Ground-state bootstrap of coupled anharmonic modes

On the whole of ℝ², with ħ = 1, H = ½(p_x² + p_y²) + V and
  V = −0.5x² + 0.5x⁴ + y⁴ − x²y + 0.5x²y² + 0.25xy.
Bound the ground energy E₀ on both sides.

Bounds, including derived ones, are rounded outwards (lower ones down, upper ones up). Widths, growth factors and percentages come from the printed numbers, and keep two significant digits.

The partial derivatives of V are
  V_x = 2x³ + xy² − 2xy − x + 0.25y
  V_y = x²y + 4y³ − x² + 0.25x
Stationarity, ⟨[H, O]⟩ = 0, gives
  O = xp_x: ⟨p_x²⟩ = 2⟨x⁴⟩ + ⟨x²y²⟩ − 2⟨x²y⟩ − ⟨x²⟩ + 0.25⟨xy⟩
  O = yp_y: ⟨p_y²⟩ = ⟨x²y²⟩ + 4⟨y⁴⟩ − ⟨x²y⟩ + 0.25⟨xy⟩
  O = p_x: 2⟨x³⟩ + ⟨xy²⟩ − 2⟨xy⟩ − ⟨x⟩ + 0.25⟨y⟩ = 0
  O = p_y: ⟨x²y⟩ + 4⟨y³⟩ − ⟨x²⟩ + 0.25⟨x⟩ = 0
So E₀ = ⟨ε⟩, with ε = 1.5x⁴ + 1.5x²y² + 3y⁴ − 2.5x²y − x² + 0.5xy.

Every state has ⟨O†O⟩ ≥ 0, and the ground state also has ⟨O†[H, O]⟩ ≥ 0, as O cannot lower its energy. For O = ∂_x + W, with a polynomial W, these are ⟨P⟩ ≥ 0 and ⟨N⟩ ≥ 0, where
  P = xV_x + W² − W_x, N = ½V_xx − 2WV_x + 0.5|∇W|², and likewise in the other variables.

From below:
  O = ∂_x + 0.1 + 0.7x + 0.2y − 0.1y²: P₁ = 2x⁴ + x²y² + 0.01y⁴ − 2x²y − 0.14xy² − 0.04y³ − 0.51x² + 0.53xy + 0.02y² + 0.14x + 0.04y − 0.69
  O = ∂_y + 0.1x + 1.4y − 0.6x² + 0.4y²: P₂ = 0.36x⁴ + 0.52x²y² + 4.16y⁴ − 0.12x³ − 2.68x²y + 0.08xy² + 1.12y³ + 0.01x² + 0.53xy + 1.96y² − 0.8y − 1.4
  ε − 0.5P₁ − 0.5P₂ = 0.32x⁴ + 0.74x²y² + 0.915y⁴ + 0.06x³ − 0.16x²y + 0.03xy² − 0.54y³ − 0.75x² − 0.03xy − 0.99y² − 0.07x + 0.38y + 1.045
This equals 0.52 + vᵀGv, where the positive pivots of G's Gaussian elimination show that it is a sum of squares:
  v = (y², x², y, x, 1), G = [0.915, 0.37, −0.27, 0.015, −0.59; 0.37, 0.32, −0.08, 0.03, −0.38; −0.27, −0.08, 0.19, −0.015, 0.19; 0.015, 0.03, −0.015, 0.01, −0.035; −0.59, −0.38, 0.19, −0.035, 0.525], pivots ≈ 0.92, 0.17, 0.11, 0.0043, 0.012
Hence E₀ ≥ 0.52.

From above:
  O = ∂_x + 2.4x: N₃ = −9.6x⁴ − 4.8x²y² + 9.6x²y + 7.8x² − 1.2xy + 0.5y² − y + 2.38
  O = ∂_y + 2.8y: N₄ = −5.6x²y² − 22.4y⁴ + 5.6x²y + 0.5x² − 1.4xy + 6y² + 3.92
  −ε − 0.17N₃ − 0.17N₄ − 0.02V_y = 0.132x⁴ + 0.268x²y² + 0.808y⁴ − 0.104x²y − 0.08y³ − 0.391x² − 0.058xy − 1.105y² − 0.005x + 0.17y − 1.071
This equals −1.63 + vᵀGv:
  v = (y², x², y, x, 1), G = [0.808, 0.134, −0.04, 0, −0.59; 0.134, 0.132, −0.052, 0, −0.21; −0.04, −0.052, 0.075, −0.029, 0.085; 0, 0, −0.029, 0.029, −0.0025; −0.59, −0.21, 0.085, −0.0025, 0.559], pivots ≈ 0.81, 0.11, 0.054, 0.014, 0.011
Hence E₀ ≤ 1.63.

Give weight 1 to x and y and weight 2 to each momentum. Both conditions, for all O up to a total weight, and stationarity, for products of two such O, form a semidefinite program in the moments. Its least and greatest ⟨H⟩ bound E₀, and its duals are checked exactly. The width between the bounds is relative to the zero-point energy, E₀ − min V ≈ 1.46.

constraints | free moments | lower | upper | width | seconds
⟨V⟩ with position moments only | 14 | −0.4453 | none | — | 0.009
weight 2, without ⟨O†[H, O]⟩ ≥ 0 | 11 | 0.61 | none | — | 0.02
weight 2 (8 operators) | 17 | 0.61 | 1.53 | 0.63 | 0.03
weight 3 (16 operators) | 35 | 1.0032 | 1.095 | 0.063 | 0.09
weight 4 (30 operators) | 52 | 1.011086 | 1.0133 | 0.0015 | 0.3
weight 5 (50 operators) | 85 | 1.01114768 | 1.0111539 | 4.3×10⁻⁶ | 2
weight 6 (80 operators) | 115 | 1.01114790 | 1.01114796 | 4.1×10⁻⁸ | 12

Trial states give E₀ ≤ 1.030 (Hartree product) and E₀ ≤ 1.01114791 (44 oscillator states a variable). The bootstrap's upper bound passes the first at weight 4.

With constraints left out at weight 4, each bound's distance from the opposite end of the best interval, [1.01114790, 1.01114791], grows by the factor in brackets:

restriction | lower | upper
no O above weight 2 mixes variables | 1.0052 (×96) | 1.051 (×19)
⟨O†[H, O]⟩ ≥ 0 only to weight 3, stationarity kept | 1.0038 (×120) | 1.094 (×38)
⟨O†O⟩ only to weight 3 | 1.0068 (×70) | 1.047 (×17)
no O of weight 4 acts on x | 1.0069 (×69) | 1.070 (×27)
no O of weight 4 acts on y | 1.0081 (×49) | 1.054 (×20)

The same constraints bound other means. The further columns are uncertified.

mean of | certified at weight 4 | a loose optimum at weight 2, without ⟨O†[H, O]⟩ ≥ 0 | Hartree product state
x | [−0.0498, −0.0455] | −0.046 | −0.028
y | [0.1298, 0.1314] | 0.15 | 0.14
x² | [0.4619, 0.4658] | 0.73 | 0.45
y² | [0.29066, 0.29155] | 0.36 | 0.29
xy | [−0.0307, −0.0294] | −0.077 | −0.0037
x⁴ | [0.5524, 0.5561] | 0.53 | 0.52
p_x² | [0.5899, 0.5925] | 0.35 | 0.59

The variance of y is at least 0.273, so the dipole sum rule makes its polarizability at least 4 × 0.273² ≥ 0.298. A Gaussian with variances 0.41 and 0.26, centred at (−0.02, 0.12), gives E₀ ≤ 1.0651, above the best upper bound by 3.7% of the zero-point energy. The harmonic approximation min V + ½Σω, with min V ≈ −0.445 and ω ≈ 1.78, 2.35, gives 1.62, which is provably too high.